Three lower bounds compared for a linear rotor in an axial field

(a) A linear rotor has H = L² + V with V = −10 cos²θ + 6 cos⁴θ, in units of its rotational constant. E₀ is its lowest energy with L_z = 1. Bound E₀ by a solvable potential, by a factorization and by Temple's inequality.
(b) As in (a), with V = −10 cos²θ + 10 cos⁴θ.

Bounds are rounded outwards (lower ones down, upper ones up), and energy variances are rounded up. Gaps, percentages and ratios of misses come from the rounded numbers as printed.

(a) Writing ψ = f(θ) sin θ e^(iϕ) turns H into −∇² + V on f, where ∇²f = f″ + 3f′ cot θ, with weight sin³θ, and V gains the constant 2. With c = cos θ ∈ [−1, 1] and the constant 2 included, V = 6c⁴ − 10c² + 2.

Without V, level n is n(n + 3). Since
  V + 13/6 = 6c⁴ − 10c² + 25/6 = 6(c² − 5/6)² ≥ 0
min–max gives E₀ ≥ −13/6.

For real W(θ), integrating ‖f′ + Wf‖² by parts gives H = A†A + U, with A = d/dθ + W and U = V + div W − W², where div W = W′ + 3W cot θ. As A†A ≥ 0, E₀ ≥ inf U, and a number lies under U if the difference can be written with no negative term. With W = (bc³ + ac) sin θ, U = b²c⁸ + (2ab − b²)c⁶ + (a² − 2ab + 7b + 6)c⁴ + (−a² + 5a − 3b − 10)c² + 2 − a, and inf U is largest near a = 1.61 and b = −1.05. For W = (19c/12 − c³) sin θ,
  div W = −7c⁴ + 131c²/12 − 19/12 and W² = −c⁸ + 25c⁶/6 − 817c⁴/144 + 361c²/144
  U = c⁸ − 25c⁶/6 + 673c⁴/144 − 229c²/144 + 5/12
  U − 143/576 = (c² − 1/4)²(1 − c²)(8/3 − c²) + (1/9)(c² − 1/8)² ≥ 0
so E₀ ≥ 143/576 > 0.2482.

Let E₁ be the next level in this sector. Without V, level n is n(n + 3). Since
  V + 13/6 = 6c⁴ − 10c² + 25/6 = 6(c² − 5/6)² ≥ 0
min–max gives E₁ ≥ 4 − 13/6 = 11/6. If E₁ ≥ ρ, then (H − E₀)(H − ρ) ≥ 0, so a state of mean energy η < ρ and variance σ² gives Temple's bounds η − σ²/(ρ − η) ≤ E₀ ≤ η.

For f = 1 + 3c²/4, Hf = 9c⁶/2 − 3c⁴/2 − c² + 1/2. Averaging over the normalized measure, ⟨cⁿ⁺²⟩/⟨cⁿ⟩ = (n + 1)/(n + 5) and odd moments vanish, so ⟨c²⟩ = 1/5, ⟨c⁴⟩ = 3/35, ⟨c⁶⟩ = 1/21, ⟨c⁸⟩ = 1/33, ⟨c¹⁰⟩ = 3/143 and ⟨c¹²⟩ = 1/65. Then
  ‖f‖² = ⟨9c⁴/16 + 3c²/2 + 1⟩ = 27/560 + 3/10 + 1 = 151/112
  (f, Hf) = ⟨27c⁸/8 + 27c⁶/8 − 9c⁴/4 − 5c²/8 + 1/2⟩ = 9/88 + 9/56 − 27/140 − 1/8 + 1/2 = 1371/3080
  ‖Hf‖² = ⟨81c¹²/4 − 27c¹⁰/2 − 27c⁸/4 + 15c⁶/2 − c⁴/2 − c² + 1/4⟩ = 81/260 − 81/286 − 9/44 + 5/14 − 3/70 − 1/5 + 1/4 = 753/4004
so η = (1371/3080)/(151/112) = 2742/8305 and σ² = (753/4004)/(151/112) − (2742/8305)² < 0.0305. Thus E₀ ≥ 2742/8305 − 0.0305/(11/6 − 2742/8305) > 0.3098.

So 0.3098 ≤ E₀ ≤ 0.3302, a gap of 0.45% of the height above the bottom of the well (4.50). Numerically (uncertified) E₀ ≈ 0.32901. On the same scale the lower bounds −2.1667, 0.2482 and 0.3098 miss it by 55%, 1.8% and 0.43%, and the upper by 0.026%. Here Temple's inequality comes 0.08081/0.01921 ≈ 4.2 times closer than the factorization.

(b) With c = cos θ ∈ [−1, 1] and the constant 2 included, V = 10c⁴ − 10c² + 2.

Without V, level n is n(n + 3). Since
  V + 1/2 = 10c⁴ − 10c² + 5/2 = 10(c² − 1/2)² ≥ 0
min–max gives E₀ ≥ −1/2.

With W = (bc³ + ac) sin θ, U = b²c⁸ + (2ab − b²)c⁶ + (a² − 2ab + 7b + 10)c⁴ + (−a² + 5a − 3b − 10)c² + 2 − a, and inf U is largest near a = 1.16 and b = −1.47. For W = (6c/5 − 3c³/2) sin θ,
  div W = −21c⁴/2 + 21c²/2 − 6/5 and W² = −9c⁸/4 + 117c⁶/20 − 126c⁴/25 + 36c²/25
  U = 9c⁸/4 − 117c⁶/20 + 227c⁴/50 − 47c²/50 + 4/5
  U − 11/15 = (9/4)(c⁴ − 13c²/10 + 1/6)² + c²(7/200 − c²/80) + 1/240 ≥ 0
so E₀ ≥ 11/15 > 0.733.

Without V, level n is n(n + 3). Since
  V + 1/2 = 10c⁴ − 10c² + 5/2 = 10(c² − 1/2)² ≥ 0
min–max gives E₁ ≥ 4 − 1/2 = 7/2.

For f = 1 + c²/2, (H − 1)f = 5c⁶ + 5c⁴ − 9c²/2. Averaging over the normalized measure, ⟨cⁿ⁺²⟩/⟨cⁿ⟩ = (n + 1)/(n + 5) and odd moments vanish, so ⟨c²⟩ = 1/5, ⟨c⁴⟩ = 3/35, ⟨c⁶⟩ = 1/21, ⟨c⁸⟩ = 1/33, ⟨c¹⁰⟩ = 3/143 and ⟨c¹²⟩ = 1/65. Then
  ‖f‖² = ⟨c⁴/4 + c² + 1⟩ = 3/140 + 1/5 + 1 = 171/140
  (f, (H − 1)f) = ⟨5c⁸/2 + 15c⁶/2 + 11c⁴/4 − 9c²/2⟩ = 5/66 + 5/14 + 33/140 − 9/10 = −1069/4620
  ‖(H − 1)f‖² = ⟨25c¹² + 50c¹⁰ − 20c⁸ − 45c⁶ + 81c⁴/4⟩ = 5/13 + 150/143 − 20/33 − 15/7 + 243/140 = 25247/60060
so η = 1 + (−1069/4620)/(171/140) = 4574/5643 and σ² = (25247/60060)/(171/140) − (1069/5643)² < 0.309. Thus E₀ ≥ 4574/5643 − 0.309/(7/2 − 4574/5643) > 0.695.

So 0.733 ≤ E₀ ≤ 0.811, a gap of 2.4% of the height above the bottom of the well (3.30). Numerically (uncertified) E₀ ≈ 0.7958. On the same scale the lower bounds −0.500, 0.733 and 0.695 miss it by 39%, 1.9% and 3.1%, and the upper by 0.46%. Here the factorization comes 0.1008/0.0628 ≈ 1.6 times closer than Temple's inequality.